Three electrons on a ring with a barrier

Three electrons (ħ = m = 1) move in the continuum on a ring of circumference 6, with −3 ≤ x ≤ 3, in the potential v(x) = χ[−0.25, 0.25], where χ is 1 on its interval and 0 elsewhere. They have the softened Coulomb repulsion w(r) = 0.5/√(r² + 0.25) along the chord r = (6/π)|sin(πΔx/6)|. E is the lowest doublet without flux. What does a flux Φ of half a quantum do?

Bounds, including those on w and one-electron levels, are rounded outwards (lower ones down, upper ones up). Tabulated gaps come from the printed numbers.

The lowest one-electron levels are:
Φ | orbital | free wavenumber | energy to first order in v | certified at least
0 | 1 | 0 | 0 + 0.083 | 0.057
0 | 2, 3 | ±(1/3)π | 0.548 + 0.083 ± 0.080 | 0.551, 0.704
0 | 4, 5 | ±(2/3)π | 2.193 + 0.083 ± 0.069 | 2.207, 2.351
½ | 1, 2 | ±(1/6)π | 0.137 + 0.083 ± 0.082 | 0.137, 0.269
½ | 3, 4 | ±(1/2)π | 1.234 + 0.083 ± 0.075 | 1.241, 1.394
Dropping w gives E ≥ 2 × 0.057 + 0.551 = 0.665, and w ≥ w(6/π) ≥ 0.253 for each of three pairs raises that to 1.424.

A preliminary trial state gives E ≤ 1.86. Bazley's inequality w ≥ P[P(w + c)⁻¹P]⁻¹P − c holds for any projection P and shift c > 0. If P keeps the orbital products with energy under the cutoff 1.86 + 3c, all others stay at or above 1.86, and a finite matrix gives the bound. Projected singly, the pairs in the orbitals (1,1,2), even or odd under exchange, would trade means for harmonic means:
pair | number | ⟨w⟩ | 1/⟨1/(w + 0.3)⟩ − 0.3
(1,1) even | 1 | 0.463 | 0.408
(1,2) odd | 1.5 | 0.452 − 0.145 ≈ 0.307 | 0.298
(1,2) even | 0.5 | 0.452 + 0.145 ≈ 0.597 | 0.538
First order is about 0.665 + 0.463 + 1.5 × 0.307 + 0.5 × 0.597 ≈ 1.887. The cutoff 2.76 keeps ten doublets and gives 1.819. The best trial state's main configurations in the first eight orbitals have these uncertified weights.
orbitals | energy | in that matrix's lowest state | in the best trial state
(1,1,2) | 2 × 0.057 + 0.551 = 0.665 | 0.9864 | 0.9790
(2,3,3) | 0.551 + 2 × 0.704 = 1.959 | 0.0074 | 0.0085
(1,2,3) | 0.057 + 0.551 + 0.704 = 1.312 | 0.0058 | 0.0069
(1,2,5) | 0.057 + 0.551 + 2.351 = 2.959 | left out | 0.0023
(1,3,4) | 0.057 + 0.704 + 2.207 = 2.968 | left out | 0.0022
(1,1,4) | 2 × 0.057 + 2.207 = 2.321 | 0.0004 | 0.0005
(2,4,4) | 0.551 + 2 × 2.207 = 4.965 | left out | 0.0002
all others | – | under 0.0005 | 0.0004

Rayleigh–Ritz gives upper bounds, and gaps are relative to w's effect, 1.19.
c | cutoff | states | lower | upper | gap | time
0.3 | 2.76 | 10 | 1.819 | 1.870 | 4.3% | 60 ms
1 | 4.86 | 30 | 1.8491 | 1.8584 | 0.78% | 50 ms
3 | 10.86 | 119 | 1.85515 | 1.85576 | 0.051% | 60 ms
7 | 22.86 | 373 | 1.855580 | 1.855632 | 0.0044% | 0.17 s
15 | 46.86 | 1088 | 1.855609 | 1.855623 | 0.0012% | 1.2 s
So 1.855609 ≤ E ≤ 1.855623. Even without w, the enclosures of the orbital energies would leave a gap of 9.5×10⁻⁶. The trial state has ⟨Σw⟩ ≈ 1.16 and largest natural occupations 1.975, 0.998, 0.022, 0.003.

The same method encloses the other states.
state | bound without w | main orbitals and weight | lower | upper | minus E
lowest quartet at Φ = 0 | 1.312 | (1,2,3), over 99% | 2.311902 | 2.311923 | [0.456279, 0.456314]
lowest doublet at Φ = ½ | 0.543 | (1,1,2), 98% | 1.739499 | 1.739516 | [−0.116124, −0.116093]
lowest quartet at Φ = ½ | 1.647 | (1,2,3), over 99% | 2.644649 | 2.644665 | [0.789026, 0.789056]
The flux lowers the ground state by between 0.116093 and 0.116124. The ground state is a doublet at both fluxes.

Other repulsions give:
w | ground state at Φ = 0 | at Φ = ½ | shift
0.05/√(r² + 0.25) | doublet [0.78815, 0.78817] | doublet [0.66820, 0.66822] | [−0.11997, −0.11993]
0.125/√(r² + 0.25) | doublet [0.96960, 0.96962] | doublet [0.85045, 0.85047] | [−0.11917, −0.11913]
0.25/√(r² + 0.25) | doublet [1.26871, 1.26873] | doublet [1.15077, 1.15079] | [−0.11796, −0.11792]
0.75/√(r² + 0.25) | doublet [2.42899, 2.42904] | doublet [2.31394, 2.31400] | [−0.11510, −0.11499]